A Delsarte–Yudin test of the axes through an eigenspace embedding of the polar graph of O⁺(8, 2) as a ground state of 1/r² on ℝP⁴⁹

N = 135 undirected axes in ℝ⁵⁰ act as classical particles. Two at an angle θ have the distance r = sin θ. The energy E sums 1/r² over all 9045 pairs, and E₀ is its minimum. The candidate is the axes through the vertices of the polar graph of O⁺(8, 2), which is distance-regular with intersection array {70, 32; 1, 35}, projected on the eigenspace 7 of its adjacency matrix and normalized.

Bounds are rounded outwards (lower ones down, upper ones up). Unlike other decimals, differences from a bound (also as percentages) use its printed value.

A vertex has 70, 64 others at graph distances 1, 2. The eigenvalue equation for the inner products t_i at distance i reads 70t₁ = 7, 1 + 37t₁ + 32t₂ = 7t₁, so they are 1/10, −1/8. Their squares sum to 27/10 over all vertices, which confirms the dimension 135/(27/10) = 50. For axes these inner products are squared.

With t = cos²θ, a pair has f(t) = 1/(1 − t). The zonal polynomials of ℝP⁴⁹ are P₁ = (50t − 1)/49, P₂ = (936t² − 104t + 1)/833, P₃ = (58464t³ − 15120t² + 810t − 5)/44149, … Decimals are calculated from unrounded values, and then rounded.
t | partners n | f | P₁ | P₂ | P₃
1/100 | 70 | 100/99 | −1/98 | 67/1041250 | 3.7293×10⁻⁵
1/64 | 64 | 64/63 | −1/224 | −29/60928 | 4901/51666944
So E/N = ½ Σ n f = 15676/231. The candidate's structure factors S_k = 1 + Σ n P_k are S₁ = 0, S₂ = 115911/119000, S₃ = 1.0087, so it's a 1-design. Any configuration's S_k are sums of squares, and for h = Σ c_k P_k,
2E/N = 135c₀ − h(1) + Σ n (f − h) + Σ_(k≥1) c_k S_k.
A bound needs h ≤ f and c₁, c₂, … ≥ 0.

Interpolating f at its own 1/100, 1/100, 1/64, 1/64 gives Newton coefficients 100/99, 10000/9801, 640000/617463, 1.05295172, and h = 1.02126532 + 1.10414247 P₁ + 1.13140538 P₂ + 0.79513488 P₃. It proves E₀/N ≥ 66.9094, and misses the candidate by (c₂S₂ + c₃S₃)/2 ≈ 0.952.

With S₁ = 0 the 134 partners have the mean t = 17/1340, so Jensen's inequality suggests a tangent nearby. At t = 1/79, f = 79/78 and f′ = 6241/6084, so the tangent is h = 310391/304200 + (305809/304200) P₁. The slack f − h = (6241/6084)(t − 1/79)²/(1 − t) is nonnegative on [0, 1). Hence E₀/N ≥ (135c₀ − h(1))/2 = (135 × 310391/304200 − 79/39)/2, and
67.860922 ≤ E₀/N ≤ 67.861472.

These bounds differ by 0.000550, which is 0.098% of the 0.564 saved over random positions. Of the slack, 46.6% comes from t = 1/100 and 53.4% from t = 1/64.